Bounds on the addition energy of a seven-site cluster with 12 bonds in the extended Hubbard model

The seven sites have one orbital each, and the 12 bonds are 1–2–…–7, 1–7, 2–5, 2–7, 3–5, 3–6 and 4–7. The Hamiltonian is H = −t Σ hᵢⱼ + U Σ nᵢ↑nᵢ↓ + V Σ (nᵢ − 1)(nⱼ − 1), where hᵢⱼ = Σσ (c†ᵢσ cⱼσ + h.c.) hops along a bond. Here t = −1, U = 6 and V = 1.5 on the bonds, so energies are in units of |t|.

E(N) is the lowest energy of this finite lattice model with N electrons and any spin. We bound Δ = E(7) + E(5) − 2E(6).

Bounds are rounded outwards (lower ones down, upper ones up). Differences and percentages come from the printed numbers.

The one-electron levels are −2.719, −1.201, −1, 0, 0.141, 1.222 and 3.557, so six free electrons close a shell below a gap of 1.000. Site by site, the frontier orbitals are (0, 0, 0.71, 0, −0.71, 0, 0) at −1 and (0, 0, 0, 0.71, 0, −0.71, 0) at 0. The interaction alone is least for occupations such as 1111010, 1111110 and 1111111, with 5, 6 and 7 electrons.

energy | N = 5 | N = 6 | N = 7 | second difference
free electrons | −8.840 | −9.840 | −9.840 | 1.000
least interaction energy | 0 | 0 | 0 | 0
best determinant found (upper bounds) | −5.268 | −5.044 | −3.550 | 1.270
Lanczos vector (upper bounds) | −5.982 | −5.823 | −4.216 | 1.448

The Lanczos vectors have spins 1/2, 0 and 1/2. To prove Δ > 0, lower bounds on E(5) and E(7) must add up to more than 2×(−5.823) = −11.646. For each N we minimize ⟨H⟩ over moments for which ⟨A†B⟩ is a positive semidefinite matrix and ⟨A†(Σnᵢ − N)⟩ = 0, averaging over the four permutations of the sites that preserve H, and verify the dual solution in interval arithmetic. For N = 5 and 7 every multiplet has a member with total Sᶻ = ½, so that is fixed too. Rung 0 draws A and B from 1, cᵢσ, nᵢ, nᵢ↑nᵢ↓, cᵢ↑cᵢ↓ and the spins Sᵢ, and each later rung adds a family, all together with adjoints, spin-rotated images and i ↔ j.

rung | added | most moments | seconds | E(5) ≥ | E(6) ≥ | E(7) ≥ | Δ ≥ | Δ ≤
0 | – | 165 | 0.1 | −9.813 | −10.347 | −9.310 | −7.477 | 10.496
1 | nᵢ↓cᵢ↑ on the 7 sites | 233 | 0.2 | −8.832 | −8.788 | −6.858 | −4.044 | 7.378
2 | c†c and cc on all 21 pairs (the D, Q and G conditions) | 869 | 2.4 | −6.412 | −6.528 | −4.784 | 0.450 | 2.858
3 | Sᶻᵢcⱼ↑ + S⁻ᵢcⱼ↓ on the 12 bonds | 1121 | 3.8 | −6.400 | −6.472 | −4.669 | 0.577 | 2.746
4 | nᵢcⱼ↑ on the 12 bonds | 1557 | 7.0 | −6.277 | −6.312 | −4.581 | 0.788 | 2.426
5 | c†ⱼ↓cᵢ↑cᵢ↓ on the 12 bonds | 2131 | 14 | −6.224 | −6.240 | −4.522 | 0.900 | 2.282
6 | Sᶻᵢcₖ↑ + S⁻ᵢcₖ↓ on the 9 pairs i, k two bonds apart | 2723 | 24 | −6.183 | −6.137 | −4.444 | 1.019 | 2.076

Rung 2 is the first to prove Δ > 0. By the last, six electrons are favoured over both 5 and 7 for every chemical potential between −5.823 + 6.183 = 0.360 and −4.444 + 5.823 = 1.379. From rung 6 on, the interaction provably widens the free gap of 1.000. The last brackets on the three energies are 0.201, 0.314 and 0.228 wide, which makes that on Δ 1.057 wide, or 73% of the trial states' |Δ|.

Rung 6 gives these bounds when it is told less about the sector.

rung 6 with | E(5) ≥ | E(6) ≥ | E(7) ≥ | Δ ≥ | Δ ≤
no condition on Sᶻ | −6.231 | −6.137 | −4.491 | 0.924 | 2.076
only ⟨Σnᵢ⟩ = N | −6.276 | −6.162 | −4.505 | 0.865 | 2.126

These are some of the last rung's uncertified moments, with the symmetry-averaged trial states' in brackets.

moment | N = 5 | N = 6 | N = 7
⟨n₁⟩ | 0.674 (0.696) | 0.851 (0.825) | 1.014 (1.024)
⟨n₂⟩ | 0.707 (0.713) | 0.890 (0.918) | 0.983 (0.956)
⟨n₃⟩ | 0.868 (0.880) | 0.859 (0.808) | 1.034 (1.099)
⟨n₄⟩ | 0.493 (0.436) | 0.860 (0.934) | 0.976 (0.938)
⟨n₇⟩ | 0.897 (0.957) | 0.822 (0.773) | 0.983 (0.944)
Σ⟨nᵢ↑nᵢ↓⟩ | 0.304 (0.351) | 0.376 (0.418) | 0.650 (0.704)

Around other electron numbers, rung 5 gives:

N | E(N) ≥ | E(N) ≤ | Δ ≥ | trial Δ | Δ ≤
2 | 2.806 | 2.807 | – | – | –
3 | −1.927 | −1.925 | 1.681 | 1.851 | 1.855
4 | −4.975 | −4.806 | 1.461 | 1.705 | 2.043
5 | −6.224 | −5.982 | 0.749 | 1.335 | 1.819
6 | −6.240 | −5.823 | 0.900 | 1.448 | 2.282
7 | −4.522 | −4.216 | 1.456 | 2.126 | 2.738
8 | −0.736 | −0.483 | 1.507 | 1.964 | 2.470
9 | 5.063 | 5.214 | 0.671 | 0.965 | 1.267
10 | 11.835 | 11.876 | – | – | –